Stability against breakup of charges (+2, −2, +3, −3) of masses (10, 1.5, 1, 1)

Four point charges move in continuous three-dimensional space, with H = Σ pᵢ²/2mᵢ + Σᵢ<ⱼ qᵢqⱼ/rᵢⱼ and ħ = 1. Particles 1 to 4 have charges +2, −2, +3, −3 and masses 10, 1.5, 1, 1. E is the bottom of the spectrum, at zero total momentum. Labels such as 12 name groups of particles. Is there a bound state, and by how much?

All bounds are rounded outwards (lower ones down, upper ones up), with T and the required −V rounded up. Percentages come from the printed numbers and, except the first trial function's, are rounded down.

By the HVZ theorem the continuum starts at the lowest breakup into two fragments. A trial energy proves binding only against lower bounds on those. A fragment with no attraction counts as 0, and a pair with attraction −g/r and ν = 1/mᵢ + 1/mⱼ has −g²/(2ν). Triples are bounded below by a verified local energy (Barta) or by their pairs. Upper bounds come from Gaussians or from their own breakups. Rounded outwards:
12: g = 4, ν = 23/30, energy [−10.435, −10.434]
14: g = 6, ν = 1.1, energy [−16.364, −16.363]
23: g = 6, ν = 5/3, energy −10.8
34: g = 9, ν = 2, energy −20.25
123: [−10.835, −10.800], not shown to be below its pair 23
124: [−16.384, −16.363], not shown to be below its pair 14
134: [−22.115, −22.052], at least 8.8% below its pair 34
234: [−20.289, −20.250], not shown to be below its pair 34

The breakups are:
fragments | their charges | energy
12 + 34 | 0, 0 | [−30.685, −30.684]
14 + 23 | −1, +1 | [−27.164, −27.163]
134 + 2 | +2, −2 | [−22.115, −22.052]
234 + 1 | −2, +2 | [−20.289, −20.250]
124 + 3 | −3, +3 | [−16.384, −16.363]
123 + 4 | +3, −3 | [−10.835, −10.800]
13 + 24 | +5, −5 | 0
The lowest is 12 + 34.

A first trial function is exp(−Σ aᵢⱼrᵢⱼ²), with a₁₂ = 7.7, a₁₄ = 0.057, a₂₃ = 0.025, a₃₄ = 5.7 and the rest zero. Its kinetic energy is (3/2)Σaν ≈ (3/2)(7.7 × 23/30 + 0.057 × 1.1 + 0.025 × 5/3 + 5.7 × 2) ≈ 26.1. Each ⟨1/r⟩ is √(8/(πΩ)), where Ω is the pair's resistance in a network of conductances aᵢⱼ: Ω₁₂ = 0.1296, Ω₁₃ = 12.29, Ω₁₄ = 12.22, Ω₂₃ = 12.34, Ω₂₄ = 12.27, Ω₃₄ = 0.1749. The potential energy is −4 × 4.433 + 6 × 0.4552 − 6 × 0.4565 − 6 × 0.4543 + 6 × 0.4556 − 9 × 3.816 ≈ −52.1. The total, about −26.0, is 15% short of −30.685.

Sums of such Gaussians, with every aᵢⱼ locally optimized as a random search adds terms, under a growing cap on their widths, give in ball arithmetic the upper bounds U. Margins are relative, and rounded down.
Gaussians | U | margin below −30.685 | seconds
1 | −26.0 | −15.3% | 0.06
3 | −29.7 | −3.22% | 0.2
8 | −30.5 | −0.603% | 0.6
20 | −30.675 | −0.0326% | 1.5
60 | −31.224 | 1.75% | 3.3
200 | −31.257 | 1.86% | 11

U first passes −30.685 with 60 Gaussians. The system is bound, by at least 0.572. A separate splitting of H into triples gives E ≥ −35.19, so the binding energy is at most 4.51.

In the last trial state (⟨1/r⟩ is rounded so as to raise the energy, and ⟨r⟩ is uncertified):
pairs | qᵢqⱼ | ⟨1/r⟩ | ⟨r⟩ | ⟨r⟩ of the pair alone
12 | −4 | 4.2456 | 0.367 | 0.288
13 | +6 | 2.1957 | 0.616 | –
14 | −6 | 3.3940 | 0.525 | 0.275
23 | −6 | 2.5259 | 0.619 | 0.417
24 | +6 | 2.0649 | 0.658 | –
34 | −9 | 3.9528 | 0.389 | 0.333
Its potential energy is thus V ≤ −62.513, and its kinetic energy is found to be T ≤ 15.273/m₁ + 10.808/m₂ + 9.8414/m₃ + 12.685/m₄. For other masses the same state, best dilated, gives E ≤ −V²/(4T). That proves binding if it's below each breakup whose fragments don't have opposite charges, since a 1/r tail binds any that do. For example:
change | T | E ≤ | those breakups ≥ | verdict
m₁ × 0.8 | 31.641 | −30.87 | −30.36 (12 + 34) | bound
m₁ × 1.25 | 30.954 | −31.56 | −30.97 (12 + 34) | bound
m₂ × 0.8 | 33.061 | −29.55 | −28.83 (12 + 34) | bound
m₂ × 1.25 | 29.818 | −32.76 | −32.89 (12 + 34) | undecided
m₃ × 0.8 | 33.720 | −28.97 | −28.44 (12 + 34) | bound
m₃ × 1.25 | 29.291 | −33.35 | −32.94 (12 + 34) | bound
m₄ × 0.8 | 34.431 | −28.37 | −28.44 (12 + 34) | undecided
m₄ × 1.25 | 28.723 | −34.01 | −32.94 (12 + 34) | bound
At the original masses it's enough that −V ≥ 61.943 > √(4 × 31.260 × 30.685). The repulsions add up to at most 25.57 and can only raise thresholds, so they could all be 2.2% stronger.

Suppose that only one level of the trial state's symmetry lay below ρ = −30.685, which isn't proved. With the state's variance of 41.3 and ρ − U ≥ 0.572, Temple's inequality would give E ≥ −31.2578 − 41.3/0.572 ≥ −103.5, no better than −35.19. A further calculation, which weights the residual by the inverse kinetic energy (Lehmann and Goerisch), would give −31.431. Without the hypothesis, this shows only that some level lies between that value and ρ.